Ground-state phase diagram of the Ising model on the simple cubic lattice

The infinite simple cubic lattice consists of the integer points (x, y, z), with metric R² = x² + y² + z². Each site has a spin σ = ±1, and H = Σ J σᵢσⱼ + Σ Y σᵢσⱼσₖσₗ, counting each pair once, with couplings labelled by symmetry class. Y acts on every image of the square (0,0,0), (1,0,0), (0,1,0), (1,1,0) (3 per site).

class | R² | example | pairs per site
1 | 1 | (0,0,0) to (1,0,0) | 3
2 | 2 | (0,0,0) to (1,1,0) | 6
3 | 3 | (0,0,0) to (1,1,1) | 4

Bound the ground-state energy per site, E₀, for all real J₁, J₂, J₃ and Y.

With spatial averages C = ⟨σᵢσⱼ⟩ and U = ⟨σᵢσⱼσₖσₗ⟩, the energy per site is E = 3J₁C₁ + 6J₂C₂ + 4J₃C₃ + 3YU. An inequality that holds in every state of a small cluster can be averaged over all the cluster's symmetry images. That makes it a linear constraint on these moments in any configuration, periodic or not. Below, a, b, c, … are the values on a cluster's sites, in order, and brackets give the classes of their pairs.

On the right triangle a (0,0,0), b (1,1,0), c (0,0,1) [ac in class 1; ab in 2; bc in 3], ⟨(b+c−a)²⟩ = 3 − 2C₁ − 2C₂ + 2C₃ ≥ 1, as the sum is odd, so L₁ = 1 − C₁ − C₂ + C₃ ≥ 0.
On the sites of L₁, (a−b+c)² ≥ 1 gives L₂ = 1 + C₁ − C₂ − C₃ ≥ 0.
On the square a (0,0,0), b (1,0,0), c (0,1,0), d (1,1,0), add these lines, whose means follow the arrows:
  −(ad + bc) → −2C₂
  abcd → U
Over 2⁴ states the least sum is −1, so L₃ = 1 − 2C₂ + U ≥ 0.
On the square a (0,0,0), b (1,0,0), c (0,1,0), d (1,1,0) [ab, ac, bd, cd in 1; ad, bc in 2; abcd in U], ⟨(1−a)(1+b)(1+c)(1−d) + (1+a)(1−b)(1−c)(1+d)⟩ = 2 − 8C₁ + 4C₂ + 2U, so L₄ = 1 − 4C₁ + 2C₂ + U ≥ 0.
On the sites of L₄, ⟨(1−a)(1−b)(1−c)(1−d) + (1+a)(1+b)(1+c)(1+d)⟩ = 2 + 8C₁ + 4C₂ + 2U, so L₅ = 1 + 4C₁ + 2C₂ + U ≥ 0.
On a (0,0,0), b (1,0,0), c (0,1,0), d (1,1,0), e (0,0,1), f (1,0,1), g (0,1,1) [ab, ac, ae, bd, bf, cd, cg, ef, eg in 1; ad, af, ag, bc, be, ce, df, dg, fg in 2; bg, cf, de in 3], ⟨(a−b−c+d−e+f+g)²⟩ = 7 − 18C₁ + 18C₂ − 6C₃ ≥ 1, so L₆ = 1 − 3C₁ + 3C₂ − C₃ ≥ 0.
On the sites of L₆, ⟨(a+b+c+d+e+f+g)²⟩ = 7 + 18C₁ + 18C₂ + 6C₃ ≥ 1, so L₇ = 1 + 3C₁ + 3C₂ + C₃ ≥ 0.

These, with the obvious 1 − U ≥ 0, enclose a polytope with 7 vertices. As E is linear, its least value at a vertex bounds E₀ from below.

vertex | k with Lₖ = 0 | C₁ | C₂ | C₃ | U | E
I | 1, 2, 3, 4, 6 | 1 | 1 | 1 | 1 | 3J₁ + 6J₂ + 4J₃ + 3Y
II | 1, 4, 6, 7 | 1/3 | −1/3 | −1 | 1 | J₁ − 2J₂ − 4J₃ + 3Y
III | 2, 5, 6, 7 | −1/3 | −1/3 | 1 | 1 | 4J₃ + 3Y − J₁ − 2J₂
IV | 1, 2, 3, 5, 7 | −1 | 1 | −1 | 1 | 6J₂ + 3Y − 3J₁ − 4J₃
V | 2, 3, 4, 5, 6 | 0 | 0 | 1 | −1 | 4J₃ − 3Y
VI | 1, 3, 4, 5, 7 | 0 | 0 | −1 | −1 | −4J₃ − 3Y
VII | 4, 5, 6, 7 | 0 | −1/3 | 0 | −1/3 | −2J₂ − Y

Periodic structures realize these:
I: σ = +1 everywhere.
II: σ = −1 only where z ≡ 0 mod 2 (2-site cell).
III: σ = −1 only where y + z ≡ 0 mod 2 (2-site cell).
IV: σ = −1 only where x + y + z ≡ 0 mod 2 (2-site cell, rock-salt order).
V: σ = +1 only at (0,0,0), with periods (1,1,1), (1,−1,1), (−1,1,1) (4-site cell).
VI: σ = −1 only at (0,0,0), (1,0,0), (0,1,0), (0,0,1), with periods (2,0,0), (0,2,0), (0,0,2) (8-site cell).
VII: σ = −1 only at (0,0,0), (1,0,0), (0,1,0), (1,0,1), with periods (2,0,0), (0,2,0), (0,0,2) (8-site cell).

As all 7 are realized, the bound is always exact. A realized vertex is a ground state wherever no adjacent vertex (in brackets) is lower, for example:
V: J₁ + 2J₂ + 2Y ≥ 0 (I), 6Y ≥ J₁ + 2J₂ (III), 6J₂ + 6Y ≥ 3J₁ + 8J₃ (IV), J₃ ≤ 0 (VI), Y ≥ J₂ + 2J₃ (VII).
VI: 3J₁ + 6J₂ + 8J₃ + 6Y ≥ 0 (I), J₁ + 6Y ≥ 2J₂ (II), 2J₂ + 2Y ≥ J₁ (IV), J₃ ≥ 0 (V), 2J₃ + Y ≥ J₂ (VII).
VII: J₁ + 4Y ≥ 4J₃ (II), 4J₃ + 4Y ≥ J₁ (III), J₂ + 2J₃ ≥ Y (V), J₂ ≥ 2J₃ + Y (VI).

The last table starts from the box in which each moment has its own range, and admits the Lₖ by cluster size. It counts the region's vertices and those that a structure realizes. The searches whose results were kept took 0.2 s, with candidate clusters and inequalities already listed.

inequalities | vertices | realized | relative volume
none | 16 | 2 | 13.2
up to 3 sites | 12 | 2 | 8.82
up to 4 sites | 8 | 6 | 1.47
up to 7 sites | 7 | 7 | 1.00